Magnetization steps of spins 1 on a triply bridged pair of tetrahedra

All 8 sites have spin s = 1. H = Σ J Sᵢ·Sⱼ over 15 bonds:
J = 1 on 1–2, 1–3, 1–4, 2–3, 2–4, 2–7, 3–4, 3–6, 4–5, 5–6, 5–7, 5–8, 6–7, 6–8, 7–8
Bound the lowest energy E(S) of each total spin. With M the total Sᶻ, which M are provably the ground state's in H − hM?

Bounds on E(S) are rounded outwards (lower ones down, upper ones up). Gaps, steps and percentages come from the printed numbers.

The polarized state has E(8) = 15×1 = 15. A magnon Σ uᵢS⁻ᵢ lowers this by ε if εuᵢ = Σⱼ J sⱼ(uᵢ − uⱼ). Here Σⱼ J sⱼ is 3 on {1,8} and 4 on {2…7}, which leads to ε(ε − 4)³(ε − 6)²(ε² − 6ε + 6) = 0. The largest ε is 6 (2-fold). With each spin split into 2s spins 1/2, magnons are bosons whose hard cores and SᶻSᶻ repulsion (J > 0) only raise the energy, so E(8 − k) ≥ 15 − 6k, and ε is the saturation field. A mode with this ε has u = 1 on {2,6} and −1 on {3,7}, and 0 elsewhere.

For S = 2, split H − M into solvable pieces, whose minima add up to a lower bound. S(A) sums the spins on the sites A, and a ⊗ b → c gives the sizes of two spins and of their sum. M′ is a piece's own M:
  S₂·S₇ is least at 1 ⊗ 1 → 0: −2; likewise S₃·S₆ and S₄·S₅
  0.5 S(1,2,3,4)² − M′ is least at spin 0: 0.5×0 − 1×0 = 0; likewise S(5,6,7,8)²
The pieces' fields total 1 on every site. Subtract the squares' s(s+1) terms, 8. The sum is −3×2 − 8 = −14, so at M = S, E(S) ≥ −14 + S.

A moment bound minimizes ⟨H⟩ requiring only ⟨O†O⟩ ≥ 0 for spin polynomials O of a given degree (at degree 3, scalars and vectors on connected sites), and that S² acts as S(S+1) in the moments used. From degree 2 it also uses two facts about a sector's lowest state: ⟨[H, Sᵢ·Sⱼ×Sₖ]⟩ = 0, and ⟨[O, [H, O]]⟩ ≥ 0 for O = Σ c Sᵢ·Sⱼ. At S = 2 the sizes are 6 (<0.1 s), 59 (<0.1 s) and 278 (0.2 s) moments. Certified bounds on E(S), with the pieces retuned for each S:
S | multiplets | magnons ≥ | pieces ≥ | degree 1 ≥ | degree 2 ≥ | degree 3 ≥ | trial ≤
7 | 7 | 9.000 | 9.000 | 3.611 | 8.757 | 8.999 | 9.000
6 | 28 | 3.000 | 3.000 | −1.277 | 3.372 | 3.630 | 3.736
5 | 76 | −3.000 | −2.000 | −5.331 | −1.170 | −0.932 | −0.862
4 | 154 | −9.000 | −6.000 | −8.550 | −4.880 | −4.637 | −4.448
3 | 238 | −15.000 | −9.000 | −10.933 | −7.759 | −7.544 | −7.392
2 | 280 | −21.000 | −12.000 | −12.501 | −9.764 | −9.576 | −9.525
1 | 232 | −27.000 | −13.000 | −13.501 | −10.830 | −10.652 | −10.599
0 | 91 | −33.000 | −14.000 | −14.001 | −11.306 | −11.116 | −11.095

Relative to the spectrum's width, about 15 + 11.095 = 26.095, the worst gaps to the trial energies are 84% for magnons (at S = 0), 11% for pieces (at S = 0), 21% for degree 1 (at S = 7), 1.7% for degree 2 (at S = 4) and 0.72% for degree 3 (at S = 4).

M = S is lowest wherever its trial energy − hS is below the lower bound − hS′ of every other spin S′. That proves these steps below saturation:
  M = 0 between h = 0 and −10.652 + 11.095 = 0.443
  M = 1 between h = −10.599 + 11.116 = 0.517 and −9.576 + 10.599 = 1.023
  M = 2 between h = −9.525 + 10.652 = 1.127 and −7.544 + 9.525 = 1.981
  M = 3 between h = −7.392 + 9.576 = 2.184 and −4.637 + 7.392 = 2.755
  M = 4 between h = −4.448 + 7.544 = 3.096 and −0.932 + 4.448 = 3.516
  M = 5 between h = −0.862 + 4.637 = 3.775 and 3.63 + 0.862 = 4.492
  M = 6 between h = 3.736 + 0.932 = 4.668 and 9 − 3.736 = 5.264
  M = 7 between h = 9 − 3.63 = 5.37 and 15 − 9 = 6
The widest of these, at 1/4 of the full M, spans 14% of the saturation field.